A stack of three layers of electrons and holes

Fermions with the Coulomb interaction fill parallel planes, each with density 1/(πr_s²) and a neutralizing background in that plane, with no tunnelling. In Hartree units, we bound the ground-state energy per particle, ε, for d = 3, 8 and 20.

Layer | Height z | Charge | r_s | Flavours | Principal masses
1 | 0 | −1 | 6 | 2 | 1, 4
2 | d | 1 | 15 | 2 | 1, 5
3 | 2d | −1 | 10 | 4 | 1, 2

Bounds on ε are rounded outwards (lower ones down, upper ones up). Gaps and the trial's gain come from the printed numbers.

A layer with ν flavours has kinetic energy at least t = 1/(ν m r_s²), and its Fermi sea has the exchange energy −8/(3π√ν r_s), with m the masses' geometric mean and exchange reduced by the ellipse. From above, each layer is independently a sea, a polarized sea or a crystal (a polarized determinant of Gaussians on a triangular lattice). Let x be its share of the particles.

Layer | Share x | t | Exchange | Best state | Kinetic | Potential
1 | 25/38 | 0.00694 | −0.0971 | crystal | 0.0301 | −0.1624
2 | 4/38 | 0.000994 | −0.0385 | crystal | 0.00631 | −0.0675
3 | 9/38 | 0.00177 | −0.0421 | crystal | 0.0130 | −0.0974
So Σxt = 0.0051 and ε ≤ −0.113.

From below (Onsager, Lieb–Narnhofer), smear each charge of layer i, and its background, over a ball of radius Rᵢ, and let zᵢⱼ be the layers' distances. By Newton's theorem that can only lower repulsion, and leaves attraction alone if Rᵢ + Rⱼ ≤ zᵢⱼ. The smeared energy is positive, once the self-energies 3x/(5R) are added. A sheet's potential is −2πn|z|, so unsmearing the backgrounds costs xᵢ⟨|zᵢⱼ + h − h′| − zᵢⱼ⟩/r_s,j² for each ordered pair of layers, h and h′ being heights in their balls. Within a layer that's 18xR/(35r_s²). For hollow shells 3/5 and 18/35 become 1/2 and 2/3.

d = 3 | 1 | 2 | 3
R | 2.21 | 0.79 | 2.21
R/r_s | 0.37 | 0.053 | 0.22
self-energy | 0.1786 | 0.0799 | 0.0643
own background | 0.0208 | 0.0002 | 0.0027
Opposite charges about touch for 1–2 (2.21 + 0.79 ≤ 3) and 2–3 (0.79 + 2.21 ≤ 3). No two layers' balls overlap. So ε ≥ 0.0051 − 0.3228 − 0.0237, which certifies −0.342.

d = 8 | 1 | 2 | 3
R | 5.3 | 2.7 | 5.3
R/r_s | 0.88 | 0.18 | 0.53
self-energy | 0.0745 | 0.0234 | 0.0268
own background | 0.0498 | 0.0006 | 0.0065
Opposite charges about touch for 1–2 (5.3 + 2.7 ≤ 8) and 2–3 (2.7 + 5.3 ≤ 8). No two layers' balls overlap. So ε ≥ 0.0051 − 0.1247 − 0.0569, which certifies −0.177.

d = 20 | 1 | 2 | 3
R | 6.5 | 10.4 | 9.6
R/r_s | 1.1 | 0.69 | 0.96
self-energy | 0.0607 | 0.0061 | 0.0148
own background | 0.0611 | 0.0025 | 0.0117
Opposite charges about touch for 2–3 (10.4 + 9.6 ≤ 20). No two layers' balls overlap. So ε ≥ 0.0051 − 0.0816 − 0.0753, which certifies −0.152.

ε ≥ | d = 3 | d = 8 | d = 20
equal shells | −0.350 (R = 1.5) | −0.177 (R = 4) | −0.163 (R = 6)
unequal shells | −0.295 | −0.172 | −0.158
unequal balls | −0.342 | −0.177 | −0.152
best gap/0.118, the trial's gain over Σxt | 154% | 50% | 33%